Coupled CH₃ tops in 2-methyl-1-butene

In 2-methyl-1-butene (SMILES C=C(C)CC), with the dihedral C(also bonded to H and H)–C–C–C near 115°, top 1 is a CH₃ on C and top 2 a CH₃ on C. Let φᵢ be top i's angle from the potential's minimum, right-handed about the bond that points out to it. With pᵢ = −i∂/∂φᵢ, yᵢ = 1 − cos 3φᵢ and sᵢ = sin 3φᵢ, the model on the torus is, in cm⁻¹,

H = 5.43p₁² + 5.47p₂² − 0.02p₁p₂ + 316y₁ + 515y₂ + 10y₁y₂ − 14s₁s₂.

The potential was fitted to MP2/def2-TZVP energies of relaxed structures (rms error 30 cm⁻¹), and the kinetic terms come from the moments of inertia; the rounded numbers define H. Each pᵢ is conserved modulo 3. Let E(σ₁,σ₂) be the lowest level with pᵢ ≡ σᵢ, and bound E(0,0), E(1,0), E(0,1), E(1,1) and E(1,−1) well enough to order them. All claims are about this model, not about experiment.

Bounds, including derived ones and the separated tops' levels, are rounded outwards (lower ones down, upper ones up), unless marked ≈. The percentage comes from the printed numbers.

First separate the tops, using −0.02p₁p₂ ≥ −0.01(p₁² + p₂²), 10y₁y₂ ≥ 0 and −14s₁s₂ ≥ −7(s₁² + s₂²). Then H ≥ h₁ + h₂, with h₁ = 5.42p₁² + 316y₁ − 7s₁² and h₂ = 5.46p₂² + 515y₂ − 7s₂². Plane waves with a bounded tail give their two lowest levels from below: h₁ has 83.043 and 242.996 for σ = 0, and 83.044 and 242.956 for σ = ±1; h₂ has 108.026 and 317.803 for σ = 0, and 108.026 and 317.801 for σ = ±1. The sum of the two tops' lowest levels bounds a sector's lowest level. The smaller sum with one top excited, β, bounds its next level.

sector | separable bound | β
(0,0) | 191.069 | 351.022
(1,0) | 191.07 | 350.982
(0,1) | 191.069 | 351.022
(1,1) | 191.07 | 350.982
(1,−1) | 191.07 | 350.982

Against the upper bound E(0,0) ≤ 194.252893 found below, this is 3.18 too low (1.6% of E(0,0), in 400 ms), whereas the product state closest to the last Ritz vector below gives E(0,0) ≤ 194.272, 0.019 higher. Switching on one coupling at a time (uncertified), −0.02p₁p₂ moves the level by −7.7×10⁻⁵ and leaves a slack of 0.17; 10y₁y₂ moves the level by 0.15 and leaves a slack of 0.15; −14s₁s₂ moves the level by −0.021 and leaves a slack of 2.9.

In waves with pᵢ = σᵢ + 3kᵢ, the diagonal is the kinetic energy plus 841, and the elements for a step in (p₁, p₂) are −163 for ±(3, 0), −262.5 for ±(0, 3), 6 for ±(3, 3) and −1 for ±(3, −3). Keep |kᵢ| ≤ M. The Ritz vector's mean and variance, evaluated exactly, go into Temple's inequality with β. In the table it first beats the separable bound at M = 4, where it is 194.2802 − 41.974/(351.022 − 194.2802) ≈ 194.012 for E(0,0). Differences between sectors are taken before the levels' bounds are rounded.

M | E(0,0) | E(1,0) − E(0,0) | E(0,1) − E(0,0) | E(1,1) − E(1,−1) | time
1 | [−422, 292] | [−759, 716] | [−766, 717] | [−828, 828] | 10 ms
2 | [151, 206] | [−56, 56] | [−58, 57] | [−62, 62] | 20 ms
3 | [189.7, 195.1] | [−6, 6] | [−7, 6] | [−8, 8] | 30 ms
4 | [194.01, 194.29] | [−0.29, 0.28] | [−0.40, 0.29] | [−0.44, 0.44] | 50 ms
5 | [194.2465, 194.2535] | [−0.007, 0.008] | [−0.013, 0.008] | [−0.014, 0.014] | 80 ms
6 | [194.252798, 194.252898] | [0.00072, 0.00093] | [−0.00020, 0.00014] | [−0.00023, 0.00023] | 100 ms
7 | [194.252891, 194.252893] | [0.0008273, 0.0008291] | [2.21×10⁻⁵, 2.53×10⁻⁵] | [−2.3×10⁻⁶, 2.3×10⁻⁶] | 100 ms
8 | [194.252892, 194.252893] | [0.00082823, 0.00082825] | [2.4279×10⁻⁵, 2.4298×10⁻⁵] | [−1.4×10⁻⁸, 1.4×10⁻⁸] | 200 ms
9 | [194.252892, 194.252893] | [0.00082824, 0.00082825] | [2.4292×10⁻⁵, 2.4293×10⁻⁵] | [−7×10⁻¹¹, 5×10⁻¹¹] | 300 ms
10 | [194.252892, 194.252893] | [0.00082824, 0.00082825] | [2.4292×10⁻⁵, 2.4293×10⁻⁵] | [−1.229×10⁻¹¹, −1.198×10⁻¹¹] | 300 ms
11 | [194.252892, 194.252893] | [0.00082824, 0.00082825] | [2.4292×10⁻⁵, 2.4293×10⁻⁵] | [−1.2135×10⁻¹¹, −1.2134×10⁻¹¹] | 600 ms

The sign of E(1,0) − E(0,0) is fixed at M = 6, the sign of E(0,1) − E(0,0) is fixed at M = 7 and the sign of E(1,1) − E(1,−1) is fixed at M = 10. The last row's bounds also put E(1,0) − E(0,1) in [0.00080394, 0.00080395] and E(1,1) − E(1,0) in [2.4292×10⁻⁵, 2.4293×10⁻⁵], so the order in 2-methyl-1-butene is E(0,0) < E(0,1) < E(1,0) < E(1,1) < E(1,−1). The splitting E(1,0) − E(0,0) is 24.830 to 24.831 MHz. For independent tops the splittings would add; here the mean of E(1,±1) departs from that by an amount in [6.03×10⁻¹¹, 6.04×10⁻¹¹]. Alone, and uncertified, −0.02p₁p₂ would make E(1,1) − E(1,−1) equal to −1.0×10⁻¹¹, and −14s₁s₂ to 2.7×10⁻¹⁴.

Gaps and ratios use the printed bounds unless stated. Intermediate decimals and uncertified values are each rounded from full precision. The conclusions use the row M = 11.